Weighted cluster bounds for the extended Hubbard model on a two-dimensional net with four-rings, 8-rings and four sites per cell at n = 1

Spin-½ electrons move on an infinite two-dimensional lattice with sites A, B, C and D in each cell. Each cell's bonds, with the far end's cell offset in brackets, are of three types:
  α: A–D, B–D
  β: B–C, C–A(1,1)
  γ: A–D(0,1), D–B(0,1)
Coordination numbers are 3 for A and B, 2 for C, and 4 for D.

  H = Σ_bonds [−t T_ij + V q_i q_j] + Σ_sites (U/2) q_i²,

with T_ij = Σ_σ (c†_iσ c_jσ + h.c.) and q_i = n_i − 1. Here t = 1, V = 1 and U = 6. There is n = 1 electron per site, and e is the ground-state energy per site. How well do clusters of 2 to 7 sites bound e from below?

Bounds are rounded outwards (lower ones down, upper ones up), and levels are rounded down unless marked “about”. Unless stated otherwise, gaps and percentages come from the printed numbers.

Single bonds. Sharing each site's terms equally among its bonds writes H as a sum of two-site operators h.
  α, 2 per cell (1 = A, 2 = D): h = −T_12 + q_1 q_2 + q_1² + 0.75 q_2². With N = 0 to 4 electrons the lowest levels are 2.75, 0.875 − 0.125√65 ≥ −0.1328, 0.375 − 0.125√265 ≥ −1.6599, 0.875 − 0.125√65 ≥ −0.1328 and 2.75.
  β, 2 per cell (1 = B, 2 = C): h = −T_12 + q_1 q_2 + q_1² + 1.5 q_2². The levels are 3.5, 1.25 − 0.25√17 ≥ 0.2192, 0.75 − 0.25√73 ≥ −1.3861, 1.25 − 0.25√17 ≥ 0.2192 and 3.5.
  γ, 2 per cell (1 = A, 2 = D): the same h as α.
The minima add, so e ≥ [2 × (−1.6599) + 2 × (−1.3861) + 2 × (−1.6599)]/4 ≥ −2.3530.

Upper bounds come from trial states. Uncorrelated sites, filled at random so as to minimize just the on-site terms, have energy 0. A Hartree–Fock state (local spins up to 0.43, hardly any net spin) gives e ≤ −0.5345. Separate strips holding 11/12 of the bonds, in matrix-product states of bond dimension 120, give e ≤ −0.5619. A gap is the distance from a lower bound to −0.5619, relative to the energy 0.5619 gained over the uncorrelated sites.

Anderson's clusters. Averaging a ground state over the lattice's symmetries keeps its energy and gives equivalent terms equal means. The equivalent sites are A ~ B. So if a cluster operator h has the same total coefficient, for each type of term, as one cell of H, then 4e = ⟨h⟩, which is at least the lowest level λ of h over all sectors of particle number and Sᶻ. Particle–hole symmetry makes a chemical potential unnecessary. A cluster's means refer to the lowest state of h, or to a mixture if there are several. Several clusters (I, II, …) may share h, and then their λ add. In equal sharing, each of them counts once for every symmetric copy that it has per cell. The table gives the lower bound on e when each total is shared equally, and when the shares are optimized. Sites are named by position, so B10 is site B of cell (1,0).
row | sites | shape | bonds | largest sector | equal weights | optimized | gap | seconds
(a) | A00 D00 B01; B00 C00 D00 | path; path | 1α 1γ; 1α 1β | 9 | −1.6528 | −1.4206 | 153% | <0.1
(b) | B00 C00 D00; C00 A11 D12 | path; path | 1α 1β; 1β 1γ | 9 | −1.5961 | −1.5961 | 184% | <0.1
(c) | A00 D00 B01 C01 | path | 1α 1β 1γ | 36 | −1.4186 | −1.4151 | 152% | <0.1
(d) | C00 A11 D11 D12 | star | 1α 1β 1γ | 36 | −1.0075 | −1.0075 | 79% | <0.1
(e) | A00 D00 B01 C01 D01 | 4-ring, one dangling site | 2α 1β 2γ | 100 | −1.0619 | −0.8796 | 57% | <0.1
(f) | B00 C00 A11 D11 D12 | tree | 1α 2β 1γ | 100 | −1.2788 | −0.9670 | 72% | <0.1
(g) | C00 A11 D11 B12 C12 D12 | 4-ring, two dangling sites | 2α 2β 2γ | 400 | −0.8397 | −0.8397 | 49% | <0.1
(h) | A00 D00 A01 B01 C01 D01 B02 | 4-ring, three dangling sites | 3α 1β 3γ | 1225 | −1.2075 | −0.8311 | 48% | 1
(i) | B00 C00 A11 D11 B12 C12 D12 | 4-ring, three dangling sites | 2α 3β 2γ | 1225 | −0.8888 | −0.7724 | 37% | 1
With equal weights (e), (f), (h) and (i) each lose to some smaller cluster.

Number the sites as listed, from 1. Row (a) has bonds α 12, γ 23 in I and α 13, β 12 in II. Its optimized weights round to
  h on I = −0.99 T_12 − 2 T_23 − 0.04 q_1² + 2.53 q_3² + 3.06 q_2² + 0.95 q_1 q_2 + 2 q_2 q_3.
  h on II = −1.01 T_13 − 2 T_12 + 3.51 q_1² + 3 q_2² − 0.06 q_3² + 1.05 q_1 q_3 + 2 q_1 q_2.
With 0, 1, 2, … electrons the lowest levels are about 8.50, 1.00, −2.965, −2.962, −2.965, 1.00, 8.50 on I; 9.50, 1.47, −2.718, −2.719, −2.718, 1.47, 9.50 on II. The proved minima give e ≥ [−2.9651 − 2.7195]/4 ≥ −1.4212. A separate certificate, not shown, has less rounded coefficients, and its own minima over all particle numbers give −1.4206.

Row (c) has bonds α 12, β 34, γ 23. Its optimized weights round to
  h = −2 T_12 − 2 T_34 − 2 T_23 + 2.45 q_1² + 3.55 q_3² + 3 q_4² + 3 q_2² + 2 q_1 q_2 + 2 q_3 q_4 + 2 q_2 q_3.
The levels are about 18.00, 7.95, 0.63, −3.31, −5.660, −3.31, 0.63, 7.95, 18.00. The proved minimum gives e ≥ −5.6601/4 ≥ −1.4151.

Row (e) has bonds α 12 35, β 34, γ 15 23. Its optimized weights round to
  h = −0.46 T_12 − 1.54 T_35 − 2 T_34 − 0.46 T_15 − 1.54 T_23 − 0.28 q_1² + 6.28 q_3² + 3 q_4² + 1.5 q_2² + 1.5 q_5² − 0.32 q_1 q_2 + 2.32 q_3 q_5 + 2 q_3 q_4 − 0.32 q_1 q_5 + 2.32 q_2 q_3.
The levels are about 18.00, 4.17, −1.42, −2.77, −3.514, −3.518, −3.514, −2.77, −1.42, 4.17, 18.00. The proved minimum gives e ≥ −3.5185/4 ≥ −0.8797. A separate certificate with less rounded coefficients gives −0.8796.

Row (i) has bonds α 34 57, β 12 23 56, γ 37 45. In its certificate, h is the sum over rows of the coefficient times the average of the operators.
operators | equal share | mean at equal shares (uncertified) | optimized coefficient, rounded
T_ij on α bonds, total −2:
  T_34 | 1/2 | 0.94 | −1.13
  T_57 | 1/2 | 0.79 | −0.87
T_ij on β bonds, total −2:
  T_12 | 1/3 | 1.28 | −0.37
  T_23 | 1/3 | 0.57 | −1.16
  T_56 | 1/3 | 1.02 | −0.47
T_ij on γ bonds, total −2:
  T_37 | 1/2 | 0.94 | −1.13
  T_45 | 1/2 | 0.79 | −0.87
q_i² on A and B, total 6:
  q_1² | 1/3 | 0.13 | −0.12
  q_3² | 1/3 | 0.26 | 3.91
  q_5² | 1/3 | 0.26 | 2.21
q_i² on C, total 3:
  q_2² | 1/2 | 0.18 | 2.75
  q_6² | 1/2 | 0.11 | 0.25
q_i² on D, total 3:
  q_4² | 1/2 | 0.21 | 1.5
  q_7² | 1/2 | 0.21 | 1.5
q_i q_j on α bonds, total 2:
  q_3 q_4 | 1/2 | −0.10 | 1.28
  q_5 q_7 | 1/2 | −0.08 | 0.72
q_i q_j on β bonds, total 2:
  q_1 q_2 | 1/3 | −0.12 | 0.55
  q_2 q_3 | 1/3 | −0.05 | 1.23
  q_5 q_6 | 1/3 | −0.09 | 0.22
q_i q_j on γ bonds, total 2:
  q_3 q_7 | 1/2 | −0.10 | 1.28
  q_4 q_5 | 1/2 | −0.08 | 0.72
The levels are about 18.00, 9.43, 4.26, 0.55, −1.77, −2.79, −3.087, −3.089, −3.087, −2.79, −1.77, 0.55, 4.26, 9.43, 18.00. The proved minimum gives e ≥ −3.0895/4 ≥ −0.7724. Equal weights let ⟨T_12⟩ exceed ⟨T_23⟩ by 0.71, and the optimum brings both to about 0.94.

Reweighting (i) gains 0.1164, or 36% of its gap at equal weights. By the unrounded bounds of separate runs, reweighting only q_i² gives 44% of that gain, only T_ij gives 13% and only q_i q_j gives 7%. Reweighting all but q_i² gives 16%, all but T_ij gives 88% and all but q_i q_j gives 99%.

The gap 0.2105 of (i) splits among the terms of H by the difference of their uncertified means:
term | coefficient per site | mean in the bound | in the best trial state | part of the gap
T_ij on α bonds | −0.5 | 0.7988 | 0.6228 | 0.0880
T_ij on β bonds | −0.5 | 0.9421 | 0.6885 | 0.1268
T_ij on γ bonds | −0.5 | 0.7988 | 0.6127 | 0.0931
q_i² on A and B | 1.5 | 0.2286 | 0.1576 | −0.1065
q_i² on C | 0.75 | 0.1711 | 0.1234 | −0.0358
q_i² on D | 0.75 | 0.1816 | 0.1899 | 0.0062
q_i q_j on α bonds | 0.5 | −0.0693 | −0.0440 | 0.0127
q_i q_j on β bonds | 0.5 | −0.0812 | −0.0558 | 0.0127
q_i q_j on γ bonds | 0.5 | −0.0693 | −0.0427 | 0.0133

Result: −0.7724 ≤ e ≤ −0.5619, a gap of 37%. The lower bound comes from row (i), as worked above. The best mean-field energy found, −0.5345, is too high by 0.0274 to 0.2379.